Charge transfer with three strictly correlated electrons on 6 sites of a simple cubic lattice

A finite lattice model has three electrons, at most one per site. The sites are A (0,1,0), B (1,1,1), C (0,1,2), D (0,2,2), E (0,1,3), F (0,0,4). The Coulomb pair energy 100/r is rounded to w = 100, 71, 58, 50, 45, 35, 33, 30, 24 at squared distances r² = 1, 2, 3, 4, 5, 8, 9, 11, 17. For 0 ≤ x ≤ 0.8 the mean occupations are ρ = A 0.5, B 0.6, C 0.8 − x, D 0.6, E 0.5, F x. A plan is a mixture of configurations (lists of occupied sites) with these means, and V(x) is the least mean repulsion of any plan.

The pair energies are
   B  C   D   E  F
A 71 50  45  33 24
B    71  58  45 30
C       100 100 45
D            71 35
E               71

Lower bounds. For a potential u on the sites, let c be the least of repulsion minus summed u over the 20 configurations. Averaging over a plan gives V(x) ≥ c + Σ u_i ρ_i(x), a line of slope u_F − u_C. Each u below is optimal at the stated x, and a configuration that attains c is in brackets.
1. At x = 0, u = (46, 79, 124, 82, 70, 0) has c = 192 − 249 = −57 (ABC) and Σuρ = 253.8 − 124x, so V ≥ 196.8 − 124x.
2. At x = 0.8, u = (3, 22, 37, 22, 45, 0) has c = 149 − 70 = 79 (ABE) and Σuρ = 80 − 37x, so V ≥ 159 − 37x.
3. Lines 1 and 2 cross at x ≈ 0.43, where u = (48, 73, 94, 73, 51, 0) has c = 192 − 215 = −23 (ABC) and Σuρ = 212.3 − 94x, so V ≥ 189.3 − 94x.
4. Lines 1 and 3 cross at x = 0.25, where u = (46, 73, 112, 76, 64, 0) has c = 192 − 231 = −39 (ABC) and Σuρ = 234 − 112x, so V ≥ 195 − 112x.
5. Lines 2 and 3 cross at x ≈ 0.53, where u = (3, 28, 49, 28, 51, 0) has c = 149 − 82 = 67 (ABE) and Σuρ = 99.8 − 49x, so V ≥ 166.8 − 49x.
6. Lines 3 and 4 cross at x ≈ 0.32, where u = (48, 73, 97, 76, 51, 0) has c = 192 − 218 = −26 (ABC) and Σuρ = 216.5 − 97x, so V ≥ 190.5 − 97x.

Upper bounds. At both ends, and wherever the highest line changes, a plan attains it:
x = 0: 0.4 ACD + 0.3 BCE + 0.2 BDE + 0.1 ABC costs 0.4·195 + 0.3·216 + 0.2·174 + 0.1·192 = 196.8.
Lines 1 and 4, x = 1.8/12 = 0.15: 0.35 BDE + 0.25 ACD + 0.15 ACE + 0.15 BCF + 0.1 ABC costs 0.35·174 + 0.25·195 + 0.15·183 + 0.15·146 + 0.1·192 = 178.2.
Lines 4 and 6, x = 4.5/15 = 0.3: 0.5 BDE + 0.3 ACF + 0.1 ABC + 0.1 ACD costs 0.5·174 + 0.3·119 + 0.1·192 + 0.1·195 = 161.4.
Lines 6 and 3, x = 1.2/3 = 0.4: 0.4 BDE + 0.3 ACF + 0.1 ABC + 0.1 ADE + 0.1 BDF costs 0.4·174 + 0.3·119 + 0.1·192 + 0.1·149 + 0.1·123 = 151.7.
Lines 3 and 5, x = 22.5/45 = 0.5: 0.3 ACF + 0.3 BDE + 0.2 BDF + 0.1 ABE + 0.1 ADE costs 0.3·119 + 0.3·174 + 0.2·123 + 0.1·149 + 0.1·149 = 142.3.
Lines 5 and 2, x = 7.8/12 = 0.65: 0.35 BDF + 0.25 ADE + 0.15 ACF + 0.15 BEF + 0.1 ABE costs 0.35·123 + 0.25·149 + 0.15·119 + 0.15·146 + 0.1·149 = 134.95.
x = 0.8: 0.3 ADF + 0.3 BEF + 0.2 BDF + 0.1 ABE + 0.1 ADE costs 0.3·104 + 0.3·146 + 0.2·123 + 0.1·149 + 0.1·149 = 129.4.
Mixing neighbouring plans attains it in between, so V is exact throughout. Its greatest sag below its end-to-end chord is 12.38, and relative to that the largest gap was 45% with 2 lines, 11% with 3 or 4 and 2.0% with 5.

At a kink two potentials are optimal, so their difference stops a combination of counts n from fluctuating:
x | slope | in every optimal plan
0.15 | −124 → −112 | n(AF) − n(C) = 0
0.3 | −112 → −97 | 2n(A) − 13n(E) − 15n(C) = −13, and also n(CE) = 1
0.4 | −97 → −94 | n(CD) = 1
0.5 | −94 → −49 | n(EF) = 1
0.65 | −49 → −37 | n(AF) − n(C) = 1
For any bias b between −94 and −49, V(x) − bx is least at x = 0.5.